Temple's bound with a proved gap for a C₇H₃ anion with two triangles and one pentagon in the Hubbard model

The neutral parent is C₇H₃, with the SMILES [CH]1C2=C1C1=CC1=C2. Its seven carbons, numbered in that order, have one π orbital each, and the nine bonds are 1–2–…–7, 1–3, 2–7 and 4–6. The Hamiltonian is H = −t Σ hᵢⱼ + U Σ nᵢ↑nᵢ↓, where hᵢⱼ = Σσ (c†ᵢσ cⱼσ + h.c.) hops along a bond. Here t = 1 and U = 0.75, so energies are in units of t.

With eight π electrons and total spin 0, this finite lattice model has 490 multiplets, with energies E₀ ≤ E₁ ≤ …. We bound E₀ from both sides, using only products of the Hamiltonian with vectors.

Bounds are rounded outwards: lower ones (including Temple's ρ) down, and upper ones (the mean energies) up. Differences and percentages come from the printed numbers.

Temple's inequality says that a state with mean energy m and variance σ² gives E₀ ≥ m − σ²/(ρ − m), provided that m < ρ ≤ E₁. It follows from ⟨(H − E₀)(H − ρ)⟩ ≥ 0. A Ritz value for E₁ is an upper bound, so it can't serve as ρ. But the repulsion is positive, so no level Eⱼ falls as U grows, and at U = 0 all are known. The Hückel levels are −2.641, −1.732, −0.724, 0.589, 1, 1.732 and 1.776. Listing their occupations from the lowest up, the free singlets begin:

level | occupations | energy
E₀ | 2222 | −9.016
E₁ | 22211 | −8.605
E₂ | 22202 | −8.194
E₃ | 222101 | −7.873
E₄ | 2221001 | −7.829
E₅ | 222011 | −7.462
E₆ | 2220101 | −7.418
E₇ | 22121 | −7.292
E₈ | 22112 | −6.881
E₉ | 222002 | −6.730

The free E₁ gives ρ = −8.605, but at U = 0.75 the best trial state has m = −7.339077, which is above it. So start from E₉ ≥ −6.730 and raise U in steps, with the start and the steps planned from the numerical low spectrum up to the final U. Eⱼ ≥ x means that at most j levels lie below x, so finding i of them in a window under x leaves at most j − i below the window, there and at all larger U. Residuals verify each value to 10⁻⁴ (0.01 s in all, without the planning).

U | known | eigenvalues found below that | conclusion
0.05 | E₉ ≥ −6.730 | −6.7620 | E₈ ≥ −6.763
0.2 | E₈ ≥ −6.763 | −6.8345, −6.9189, −7.0168 | E₅ ≥ −7.017
0.35 | E₅ ≥ −7.017 | −7.0270, −7.0371 | E₃ ≥ −7.038
0.5 | E₃ ≥ −7.038 | −7.0502 | E₂ ≥ −7.051
0.65 | E₂ ≥ −7.051 | −7.0874 | E₁ ≥ −7.088

So ρ = −7.088 is valid at U = 0.75, whereas such a chain from E₅ or E₈ is estimated to end near −7.66 or −7.20. The trial states are Lanczos vectors grown from the free ground singlet, which has Σ⟨nᵢ↑nᵢ↓⟩ = 2×0.4132 + 2×0.1856 + 2×0.3544 + 0.4385 = 2.3449, and so m ≈ −9.016 + 0.75×2.3449. The tridiagonal matrix begins with −7.26, −1.86, −2.09, 0.29, 1.88 on its diagonal and 0.57, 2.25, 3.06, 4.40 beside it. Lehmann's bound is Temple's for the vector of the same Krylov space that makes it highest. Widths are shares of the 0.0822 that m gains in all.

Lanczos steps | m ≥ E₀ | σ² | ρ − m | Temple | width | Lehmann | width
0 | −7.2569 | 0.322 | 0.1689 | −9.17 | 2327% | −9.17 | 2327%
1 | −7.315 | 0.0542 | 0.227 | −7.56 | 298% | −7.52 | 249%
2 | −7.328 | 0.0270 | 0.240 | −7.45 | 148% | −7.399 | 86%
3 | −7.333 | 0.0174 | 0.245 | −7.405 | 88% | −7.368 | 43%
4 | −7.3363 | 0.00892 | 0.2483 | −7.373 | 45% | −7.353 | 20%
6 | −7.3385 | 0.00238 | 0.2505 | −7.3481 | 12% | −7.3430 | 5.5%
8 | −7.339001 | 0.000276 | 0.251001 | −7.3402 | 1.5% | −7.33970 | 0.85%
10 | −7.33906 | 0.000048 | 0.25106 | −7.33926 | 0.24% | −7.33918 | 0.15%
12 | −7.339077 | 0.0000073 | 0.251077 | −7.339107 | 0.036% | −7.339096 | 0.023%

Taking E₀ ≈ −7.339077, after two steps the upper bound is off by 0.011 and Temple's by 0.11. The inequality allows the admixed states to sit at ρ, 0.251 above E₀, while their typical excitation energy σ²/(m − E₀) is 0.0270/0.011 ≈ 2.5. The numerical E₁ ≈ −6.864 in place of ρ would narrow Temple's last bracket by a factor of 1.89. Temple's last bound is −7.339107, and Lehmann's best gives −7.339096 ≤ E₀ ≤ −7.339077. This singlet is nondegenerate, with the next at least 0.251077 higher.